A particle in a polyiamond of 22 triangles

·· ·· ▼A ▲B ▼C ·· ·· ··
·· ·· ▲D ▼E ▲F ▼G ▲H ▼I
▼J ▲K ▼L ▲M ▼N ▲O ▼P ··
·· ·· ▲Q ▼R ▲S ▼T ▲U ▼V

These equilateral triangles of side 1 are joined along their common edges. Bound the lowest eigenvalue λ₁ of the continuum −∇² with hard walls. Then enclose the next levels.

Bounds are rounded outwards (lower ones down, upper ones up), and the tabulated levels μ are rounded down. Gaps and ratios come from the printed bounds.

The area is 11√3/2, so Faber–Krahn gives λ₁ ≥ 1.907. Along the three lattice directions, chord lengths ℓ are at most (4, 4, 3) in N and O; (4, 3, 3) in E, F, L, M and T; (3, 3, 3) in D, R and S. Each chord costs at least π²/ℓ², |∇ψ|² is 2/3 of the three squared derivatives' sum, and no triangle, listed or not, has a smaller Σ1/ℓ² than the first, so λ₁ ≥ (2π²/3)(1/16 + 1/16 + 1/9) ≥ 1.553.

Crouzeix–Raviart functions are linear on each triangle and match only at edge midpoints. Their lowest level μ obeys μu = 16u − 4s, where s sums u over the other edges of an edge's two triangles. By Collatz–Wielandt, the largest s/u for any positive u on the 24 inner edges bounds μ from below:

edge | u | s | s/u ≤
AB | 19 | 19 + 46 = 65 | 3.422
BC | 19 | 19 + 46 = 65 | 3.422
BE | 46 | 19 + 19 + 48 + 71 = 157 | 3.414
DE | 48 | 46 + 47 + 71 = 164 | 3.417
DL | 47 | 48 + 39 + 74 = 161 | 3.426
EF | 71 | 46 + 48 + 57 + 91 = 242 | 3.409
FG | 57 | 71 + 91 + 31 = 193 | 3.386
FN | 91 | 71 + 57 + 95 + 88 = 311 | 3.418
GH | 31 | 57 + 18 + 30 = 105 | 3.388
HI | 18 | 31 + 30 = 61 | 3.389
HP | 30 | 31 + 18 + 53 = 102 | 3.400
JK | 12 | 39 | 3.250
KL | 39 | 47 + 12 + 74 = 133 | 3.411
LM | 74 | 47 + 39 + 95 + 72 = 253 | 3.419
MN | 95 | 91 + 74 + 72 + 88 = 325 | 3.422
MR | 72 | 74 + 95 + 34 + 43 = 246 | 3.417
NO | 88 | 91 + 95 + 53 + 63 = 302 | 3.432
OP | 53 | 30 + 88 + 63 = 181 | 3.416
OT | 63 | 88 + 53 + 41 + 34 = 216 | 3.429
QR | 34 | 72 + 43 = 115 | 3.383
RS | 43 | 72 + 34 + 41 = 147 | 3.419
ST | 41 | 63 + 43 + 34 = 140 | 3.415
TU | 34 | 63 + 41 + 10 = 114 | 3.353
UV | 10 | 34 | 3.400

So μ ≥ 16 − 4×151/44 = 25/11, from NO. Liu's bound 1/λ₁ ≤ 1/μ + (0.1893h)² allows for what such functions miss on triangles of side h. With h = 1 it gives λ₁ ≥ 2.101. From above, take a continuous piecewise linear ψ with these values on the lattice with h = 1/2, where dots lie on the wall:

         ·   ·   ·   ·   ·
           ·   1   1   ·
             ·   5   ·   ·   ·   ·   ·
           ·   8  12  11   7   3   ·
 ·   ·   ·   8  16  19  15   7   ·
   ·   1   4  12  19  19  11   ·
     ·   ·   ·  12  16  12   ·   ·   ·
           ·   4   8   8   4   1   ·
         ·   ·   ·   ·   ·   ·   ·

With Σψ² = 3078 and Σψψ′ = 7543 over neighbouring pairs, λ₁ ≤ 32(9234 − 7543)/(9234 + 7543) ≤ 3.226. On finer meshes, the same two methods give:

h | edges | μ | lower | upper | gap/upper | time
1/2 | 114 | 2.661 | 2.599 | 3.219 | 19% | 10 ms
1/4 | 492 | 2.7919 | 2.774 | 2.998 | 7.5% | 20 ms
1/8 | 2040 | 2.8448 | 2.840 | 2.926 | 2.9% | 60 ms
1/16 | 8304 | 2.8665 | 2.865 | 2.900 | 1.2% | 0.7 s (also bounding λ₂ to λ₉)

The finest mesh also proves λ₂ ≥ ρ = 6.66. For a normalized trial state u of energy Λ < ρ and a field σ with div σ = −Λu, let η² = ∫|σ − ∇u|². Lehmann–Goerisch gives 1/λ₁ ≤ 1/Λ + ρη²/(Λ²(ρ − Λ)).

degree | triangles | η² | lower | upper Λ | gap/upper | time
2 | 88 | 0.062 | 2.81 | 2.926 | 4.0% | 20 ms
4 | 88 | 0.0161 | 2.863 | 2.8921 | 1.0% | 20 ms
2 | 188, graded | 0.0090 | 2.874 | 2.8901 | 0.56% | 20 ms
4 | 288, graded | 7.6×10⁻⁵ | 2.88208 | 2.88222 | 0.0049% | 60 ms

With λ₇ ≥ 15 and six trial states of degree 4, the matrix form of the same bound gives:

level | Liu, h = 1/16 | lower | upper | upper over λ₁'s
2 | 6.660 | 6.70125 | 6.70185 | 2.33
3 | 7.131 | 7.16555 | 7.16603 | 2.49
4 | 10.28 | 10.3715 | 10.3737 | 3.60
5 | 12.36 | 12.4424 | 12.4457 | 4.32
6 | 12.67 | 12.7348 | 12.7366 | 4.42